Bounds on the lowest ²B₃u and ⁴B₃u levels of He₂H₃⁴⁺ (centred square, R = 2.5 bohr)

Three electrons move in the continuum around fixed nuclei: He(1), H(2), He(2) and H(3) go round a square, at a distance R from H(1) at its centre, where R = 2.5. In atomic units Ĥ = h₁ + h₂ + h₃ + 1/r₁₂ + 1/r₁₃ + 1/r₂₃, with h = −∇²/2 − 1/r_H(1) − 2/r_He(1) − 1/r_H(2) − 2/r_He(2) − 1/r_H(3). Energies omit the nuclear repulsion, 2·1/2.5 + 2·2/2.5 + 4·2/3.5355 + 1/5 + 4/5 ≈ 5.663. The point group is D2h, with H(1) at (0, 0, 0), He(1) at (2.50, 0, 0) and H(2) at (0, 2.50, 0) and the others placed by symmetry. In each of the sectors ²B₃u (transforming like x) and ⁴B₃u, the levels are E₀ ≤ E₁ ≤ …, with each multiplet counted once. Enclose E₀.

Bounds are rounded outwards (lower ones and ρ down, upper ones up). Percentage gaps come from the printed numbers.

The simplest bound unites the centres. With the hydrogen-like g_A = −∇²/2 − 7/r_A, h = (1/7)g_H(1) + (2/7)g_He(1) + (1/7)g_H(2) + (2/7)g_He(2) + (1/7)g_H(3), so dropping the repulsion and filling each g's shells gives at least −55.125 for doublets (1s² 2s) and −36.75 for quartets (1s 2s 2p). The states of h below −1.06 are counted by the eigenvalues above 1 of its Birman–Schwinger kernel. Expanding that in 1925 Sturmians, with a bound on the rest, shows that eigenvalue number 28 is at most 0.986, so there are only 27: 7×ag + 5×b₃u + 4×b₂u + 4×b₁u + 3×b₁g + 2×b₂g + b₃g + au. Gaussian orbitals |i⟩ approximate those, and b₂g + b₂u + ag + b₁g more allow for correlation. Bounds on their residuals prove h ≥ Σ eᵢ|i⟩⟨i| − 1.06(1 − P), where P projects on all 31. These are the main ones used below, with their radius about the centre of charge, their mean inverse distance from each kind of centre (which shows where they sit) and their e:

orbital | √⟨r²⟩ | ⟨1/r_H(1)⟩ | ⟨1/r_He(1)⟩ | ⟨1/r_H(2)⟩ | e
1ag | 2.49 | 0.46 | 1.04 | 0.30 | −3.406
1b₃u | 2.55 | 0.42 | 1.09 | 0.29 | −3.386
2ag | 1.59 | 1.11 | 0.48 | 0.41 | −2.770
1b₂u | 2.39 | 0.50 | 0.33 | 0.60 | −2.315
3ag | 2.7 | 0.56 | 0.30 | 0.66 | −2.056
1b₁u | 2.4 | 0.52 | 0.37 | 0.33 | −1.995
2b₃u | 2.3 | 0.58 | 0.52 | 0.35 | −1.911
1b₁g | 2.9 | 0.40 | 0.40 | 0.34 | −1.821
4ag | 3.2 | 0.40 | 0.34 | 0.32 | −1.586
5ag | 3.9 | 0.41 | 0.38 | 0.25 | −1.438

Without repulsion a configuration has its bare energy, the sum of its e. Bazley's projection restores part of the repulsion: by Cauchy–Schwarz, 1/r₁₂ is at least the operator that is (Q r₁₂ Q)⁻¹ on a set Q of orbital pairs and 0 elsewhere. One use of it is to split Ĥ into pairs, as half the sum of hᵢ + hⱼ + 2/rᵢⱼ. Each term is then above −6.370 (³B₃u) as a triplet and −6.370 (¹Ag) as a singlet. That gives (3/4)(−6.370 − 6.370) ≥ −9.555 for doublets, which have on average 3/2 pairs of each kind, and (3/2)(−6.370) ≥ −9.555 for quartets, whose three pairs are all triplets. With the three projected repulsions kept together, a state with an electron outside P is only known to lie above the other two electrons' bound plus that electron's −1.06. That is a ceiling on the bounds, at −6.580 − 1.06 = −7.640 for doublets and −6.579 − 1.06 = −7.639 for quartets. With all pairs in Q, the sectors with the lowest bounds are:

sector | lowest configuration | bare | configurations | E₀ ≥
²B₃u | (1ag)² 1b₃u | −3.406 − 3.406 − 3.386 = −10.198 | 1354 | −8.885
²Ag | 1ag (1b₃u)² | −3.406 − 3.386 − 3.386 = −10.178 | 1368 | −8.826
²B₂u | (1ag)² 1b₂u | −3.406 − 3.406 − 2.315 = −9.127 | 1306 | −8.262
²B₁g | 1ag 1b₃u 1b₂u | −3.406 − 3.386 − 2.315 = −9.107 | 1296 | −8.256
²B₁u | (1ag)² 1b₁u | −3.406 − 3.406 − 1.995 = −8.807 | 1184 | −7.895
⁴B₃u | 1ag 1b₃u 2ag | −3.406 − 3.386 − 2.770 = −9.562 | 602 | −8.599
⁴B₁g | 1ag 1b₃u 1b₂u | −3.406 − 3.386 − 2.315 = −9.107 | 588 | −8.264
⁴B₂g | 1ag 1b₃u 1b₁u | −3.406 − 3.386 − 1.995 = −8.787 | 542 | −7.900
⁴Ag | 1ag 1b₃u 2b₃u | −3.406 − 3.386 − 1.911 = −8.703 | 564 | −7.738
⁴B₂u | 1ag 1b₃u 1b₁g | −3.406 − 3.386 − 1.821 = −8.613 | 578 | −7.723

The next bare energies in ²B₃u are 1ag 1b₃u 2ag at −9.562, 1b₃u (2ag)² at −8.926 and 1ag 1b₃u 3ag at −8.848. The next bare energies in ⁴B₃u are 1ag 1b₃u 3ag at −8.848, 1ag 1b₃u 4ag at −8.378 and 1ag 1b₃u 5ag at −8.230. With Q limited to pairs of the lowest orbitals (45 s in all), the ceiling and the first two levels' bounds are:

orbitals | ²B₃u ceiling | E₀ ≥ | E₁ ≥ | ⁴B₃u ceiling | E₀ ≥ | E₁ ≥
2 | −7.644 | −9.355 | −8.928 | −7.644 | −9.355 | −8.641
3 | −7.642 | −8.923 | −8.638 | −7.641 | −8.650 | −8.638
4 | −7.642 | −8.923 | −8.638 | −7.641 | −8.650 | −8.638
6 | −7.642 | −8.921 | −8.561 | −7.641 | −8.649 | −8.168
9 | −7.641 | −8.914 | −8.492 | −7.640 | −8.613 | −8.167
13 | −7.640 | −8.903 | −8.488 | −7.640 | −8.609 | −8.055
27 | −7.640 | −8.893 | −8.472 | −7.640 | −8.601 | −8.045
29 | −7.640 | −8.890 | −8.471 | −7.640 | −8.601 | −8.044
31 | −7.640 | −8.885 | −8.465 | −7.639 | −8.599 | −8.043

For a normalized ψ of K symmetrized correlated Gaussians, λ = ⟨Ĥ⟩ is an upper bound and r = (Ĥ − λ)ψ is the residual. If λ < ρ ≤ E₁, then (Ĥ − E₀)(Ĥ − ρ) ≥ 0, which gives Temple's E₀ ≥ λ − ‖r‖²/(ρ − λ). Even with half its kinetic energy, h is certified to stay above −7.5. So with T the electrons' kinetic energy and any s > 0, Ĥ + c ≥ (T + s)/2 for c = 22.5 + s/2. Dividing the product by Ĥ + c discounts the residual's short wavelengths, and gives the weighted bound E₀ ≥ λ − μ(ρ + c)/(ρ − λ) for a certified μ ≥ 2⟨r|(T + s)⁻¹|r⟩. Both norms are rounded up far enough to cover the rounding of λ.

²B₃u has ρ = −8.465, s = 5 and c = 25:

K | λ | ‖r‖² | μ | Temple's bound | weighted bound | seconds
2 | −8.398 | 9.41 | 0.382 | no bound | no bound | 0.4
4 | −8.607 | 8.28 | 0.192 | −67.0 | −30.965 | 0.9
8 | −8.719 | 6.77 | 0.108 | −35.4 | −15.750 | 2.1
16 | −8.769 | 5.00 | 0.0422 | −25.3 | −11.065 | 5.6
32 | −8.789 | 3.04 | 0.0147 | −18.18 | −9.540 | 18
64 | −8.795 | 1.72 | 0.00404 | −14.01 | −8.998 | 63
128 | −8.7975 | 0.829 | 0.000912 | −11.30 | −8.8429 | 220

In the last row ρ − λ = 0.3325, so the weighted bound subtracts 0.000912·16.535/0.3325 ≤ 0.0454.

⁴B₃u has ρ = −8.043, s = 5 and c = 25:

K | λ | ‖r‖² | μ | Temple's bound | weighted bound | seconds
2 | −8.403 | 9.18 | 0.217 | −34.0 | −18.625 | 0.3
4 | −8.505 | 6.22 | 0.0897 | −22.0 | −11.798 | 0.7
8 | −8.544 | 4.51 | 0.0379 | −17.55 | −9.827 | 1.7
16 | −8.562 | 3.11 | 0.0159 | −14.56 | −9.082 | 4.7
32 | −8.570 | 1.76 | 0.00387 | −11.91 | −8.695 | 18
64 | −8.5720 | 0.816 | 0.000934 | −10.12 | −8.6020 | 64
128 | −8.57242 | 0.427 | 0.000197 | −9.379 | −8.57873 | 220

In the last row ρ − λ = 0.52942, so the weighted bound subtracts 0.000197·16.957/0.52942 ≤ 0.00631.

Here are the lower bounds together. In brackets is each one's gap to the best upper bound, relative to the ionization energy (the ion's ground energy, from a separate trial function, less this level's upper bound: −6.569 + 8.797 = 2.228 for ²B₃u) and the mean electron repulsion (0.959 for ⁴B₃u).

method | ²B₃u | ⁴B₃u
united centres | −55.125 (2079%) | −36.75 (2938%)
bare | −10.198 (63%) | −9.562 (103%)
pairs | −9.555 (34%) | −9.555 (102%)
Bazley, 31 orbitals | −8.885 (3.9%) | −8.599 (2.8%)
Temple | −11.30 (112%) | −9.379 (84%)
weighted | −8.8429 (2.0%) | −8.57873 (0.66%)
E₀ ∈ | [−8.8429, −8.7975] | [−8.57873, −8.57242]

⁴B₃u − ²B₃u is in [0.21877, 0.27048], and the first row whose bound on ⁴B₃u proves that order is "Bazley, 31 orbitals". Adding at least 5.662 for the centres puts ²B₃u above −3.181, at least 1.666 above separated ground-state He + He⁺ + H⁺ + H⁺ + H⁺ (at most −(2 − 5/16)² − 2 ≤ −4.847, by a screened 1s² trial function). Adding at least 5.662 for the centres puts ⁴B₃u above −2.917, at least 1.583 above separated ground-state He⁺ + He⁺ + H + H⁺ + H⁺ (−2 − 2 − 1/2 = −4.5). With only ²Ag ≥ −8.826 from Bazley's projection, this does not prove ²B₃u to be the lowest doublet. The lowest quartet is ⁴B₃u, as the same methods give ⁴B₁g ≥ −8.264, ⁴B₂g ≥ −7.900, ⁴Ag ≥ −7.738 and at least −7.723 in every other sector. The last trial functions have these means, which are not bounds (Σ runs over the electrons or their pairs, and equivalent centres are averaged):

state | kinetic energy | r₁₂ | Σ1/rᵢⱼ | Σ1/r_H(1) | Σ1/r_He(1) | Σ1/r_H(2)
²B₃u | 4.504 | 3.63 | 1.178 | 1.590 | 2.753 | 0.938
⁴B₃u | 4.788 | 3.62 | 0.959 | 1.887 | 2.602 | 1.013